A quantum dot of 19 unit cubes in two layers

Layer 1:
A B C ·
D E F ·
G H I J

Layer 2:
K L M ·
N O P ·
Q R S ·

Layers are stacked along z, with x to the right and y up the page. Bound the lowest eigenvalue λ of the continuum −∇² in the union of A to S, with ψ = 0 on its surface. Where is the coarse lower bound's slack?

Bounds are rounded outwards (lower ones down, upper ones up). Gaps come from the printed bounds.

Enlarging the dot lowers λ, so the enclosing 4×3×2 box gives λ ≥ π²(1/16 + 1/9 + 1/4) ≥ 4.180. The ball of the same volume 19, with a radius just under 1.6554, lies lower too (Faber–Krahn), so λ ≥ π²/1.6554² ≥ 3.601. Along a wall-to-wall chord of length ℓ, the kinetic energy is at least π²/ℓ² per unit probability. Summed over the axis-parallel chords through a point, 1/ℓ² is 1/16 + 1/9 + 1/4 = 61/144 in G, H and I; 1/9 + 1/9 + 1/4 = 17/36 in A, B, C, D, E, F, K, L, M, N, O, P, Q, R and S; 1/16 + 1 + 1 = 33/16 in J. So λ ≥ 61π²/144 ≥ 4.180.

A plane section, which costs at least its own lowest level (certified separately), can replace two of the chords. Each cube then pays for its section and for the chord normal to it.

normal | sections and their lower bounds | a cheapest cube | λ ≥
x | ADGKNQ, BEHLOR, CFIMPS 3.56; J 19.73 | G: 3.56 + π²/16 | 4.17
y | GHIJQRS 3.49; ABCKLM, DEFNOP 3.56 | G: 3.49 + π²/9 | 4.58
z | ABCDEFGHIJ 2.17; KLMNOPQRS 2.19 | A: 2.17 + π²/4 | 4.63

The inscribed 3×3×2 box ABCDEFGHIKLMNOPQRS gives λ ≤ 17π²/36 ≤ 4.661.

Hersch's method gives each shared face its own number p, and adds p∫ψ² over that face to the energy on one side and −p∫ψ² on the other, which changes nothing in total. Each cube then separates into intervals with these Robin coefficients at their ends (∞ at walls), and λ is at least the lowest cube's level. The table gives each interval's two coefficients and its ground state, with rounded constants and coordinates measured within the cube, and adds up the exact levels, each rounded down.

cube | x ends: ground state | y | z | level ≥
A | (∞, −0.609): sin(1.04x) | (−0.605, ∞): sin(1.05(1−y)) | (∞, 0): sin(πz/2) | 1.0853 + 1.0955 + 2.4674 = 4.6482
B | (0.609, 0.606): cos(1.05x − 0.53) | (−0.612, ∞): sin(1.04(1−y)) | (∞, 0): sin(πz/2) | 1.1013 + 1.0776 + 2.4674 = 4.6463
C | (−0.606, ∞): sin(1.05(1−x)) | (−0.605, ∞): sin(1.05(1−y)) | (∞, −0.004): sin(1.57z) | 1.0930 + 1.0955 + 2.4593 = 4.6478
D | (∞, −0.609): sin(1.04x) | (0.603, 0.605): cos(1.05y − 0.52) | (∞, −0.001): sin(1.57z) | 1.0853 + 1.0956 + 2.4654 = 4.6463
E | (0.609, 0.574): cos(1.04x − 0.53) | (0.604, 0.612): cos(1.05y − 0.52) | (∞, 0.001): sin(1.57z) | 1.0748 + 1.1021 + 2.4694 = 4.6463
F | (−0.574, ∞): sin(1.08(1−x)) | (0.46, 0.605): cos(0.986y − 0.44) | (∞, 0.016): sin(1.58z) | 1.1743 + 0.9731 + 2.4992 = 4.6466
G | (∞, −0.613): sin(1.04x) | (∞, −0.603): sin(1.05y) | (∞, 0.002): sin(1.57z) | 1.0751 + 1.1007 + 2.4713 = 4.6471
H | (0.613, 0.592): cos(1.05x − 0.53) | (∞, −0.604): sin(1.05y) | (∞, −0.006): sin(1.57z) | 1.0930 + 1.0981 + 2.4553 = 4.6464
I | (−0.592, 3.888): sin(0.683(1−x) + 0.17) | (∞, −0.46): sin(1.21y) | (∞, 0.133): sin(1.65z) | 0.4658 + 1.4557 + 2.7263 = 4.6478
J | (−3.888, ∞): sinh(3.88(1−x)) | (∞, ∞): sin(πy) | (∞, ∞): sin(πz) | −15.0911 + 9.8696 + 9.8696 = 4.6481
K | (∞, −0.608): sin(1.04x) | (−0.606, ∞): sin(1.05(1−y)) | (0, ∞): cos(πz/2) | 1.0879 + 1.0930 + 2.4674 = 4.6483
L | (0.608, 0.601): cos(1.05x − 0.53) | (−0.61, ∞): sin(1.04(1−y)) | (0, ∞): cos(πz/2) | 1.0964 + 1.0827 + 2.4674 = 4.6465
M | (−0.601, ∞): sin(1.05(1−x)) | (−0.616, ∞): sin(1.03(1−y)) | (0.004, ∞): sin(1.57(1−z)) | 1.1058 + 1.0673 + 2.4753 = 4.6484
N | (∞, −0.611): sin(1.04x) | (0.604, 0.606): cos(1.05y − 0.52) | (0.001, ∞): sin(1.57(1−z)) | 1.0802 + 1.0972 + 2.4694 = 4.6468
O | (0.611, 0.586): cos(1.04x − 0.53) | (0.597, 0.61): cos(1.05y − 0.52) | (−0.001, ∞): sin(1.57(1−z)) | 1.0864 + 1.0947 + 2.4654 = 4.6465
P | (−0.586, ∞): sin(1.07(1−x)) | (0.559, 0.616): cos(1.03y − 0.50) | (−0.016, ∞): sin(1.56(1−z)) | 1.1440 + 1.0679 + 2.4352 = 4.6471
Q | (∞, −0.609): sin(1.04x) | (∞, −0.604): sin(1.05y) | (−0.002, ∞): sin(1.57(1−z)) | 1.0853 + 1.0981 + 2.4633 = 4.6467
R | (0.609, 0.547): cos(1.03x − 0.54) | (∞, −0.597): sin(1.06y) | (0.006, ∞): sin(1.57(1−z)) | 1.0520 + 1.1160 + 2.4793 = 4.6473
S | (−0.547, ∞): sin(1.11(1−x)) | (∞, −0.559): sin(1.10y) | (−0.133, ∞): sin(1.48(1−z)) | 1.2422 + 1.2121 + 2.1940 = 4.6483

Hence λ ≥ 4.6463, set by B, D and E, which beats the planes' 4.63. Subdividing tightens this. Each row below uses the optimal p on its grid for the lower bound, and Rayleigh–Ritz with piecewise triquadratic functions for the upper one. Graded parts grow as 1:3:5 from both ends.

parts per side | numbers p | functions | lower | upper | gap/upper | time
1 | 34 | 77 | 4.6469 | 4.6782 | 0.67% | 10 ms
2 equal | 364 | 883 | 4.6496 | 4.6562 | 0.14% | 60 ms
4 equal | 3280 | 8327 | 4.6517 | 4.6543 | 0.056% | 0.9 s
4 graded | 3280 | 8327 | 4.6524 | 4.6544 | 0.043% | 1.1 s
6 graded | 11484 | 29627 | 4.65308 | 4.65395 | 0.019% | 15 s

With undivided cubes, the best p makes all 19 levels equal, and their Lagrange multipliers act as probabilities. On the best trial state the 19 inequalities have a total slack of 4.65395 − 4.6469 ≈ 0.0071. The shares, uncertified, are:

cube | multiplier | trial probability | slack
E | 18.4% | 18.5% | 0.5%
O | 18.4% | 18.5% | 0.3%
F | 6.1% | 6.0% | 4.9%
P | 6.0% | 6.0% | 0.4%
H | 5.9% | 6.0% | 0.2%
R | 6.0% | 5.9% | 0.4%
B, L, D, N (each) | 5.9% | 5.9% | 0.1%
I | 2.3% | 2.1% | 79.6%
S | 2.0% | 2.0% | 3.4%
C, G, M, Q, A, K (each) | 1.9% | 1.9% | <0.1%
J | <0.1% | <0.1% | 9.7%
sum as rounded | 100.1% | 100.0% | 99.8%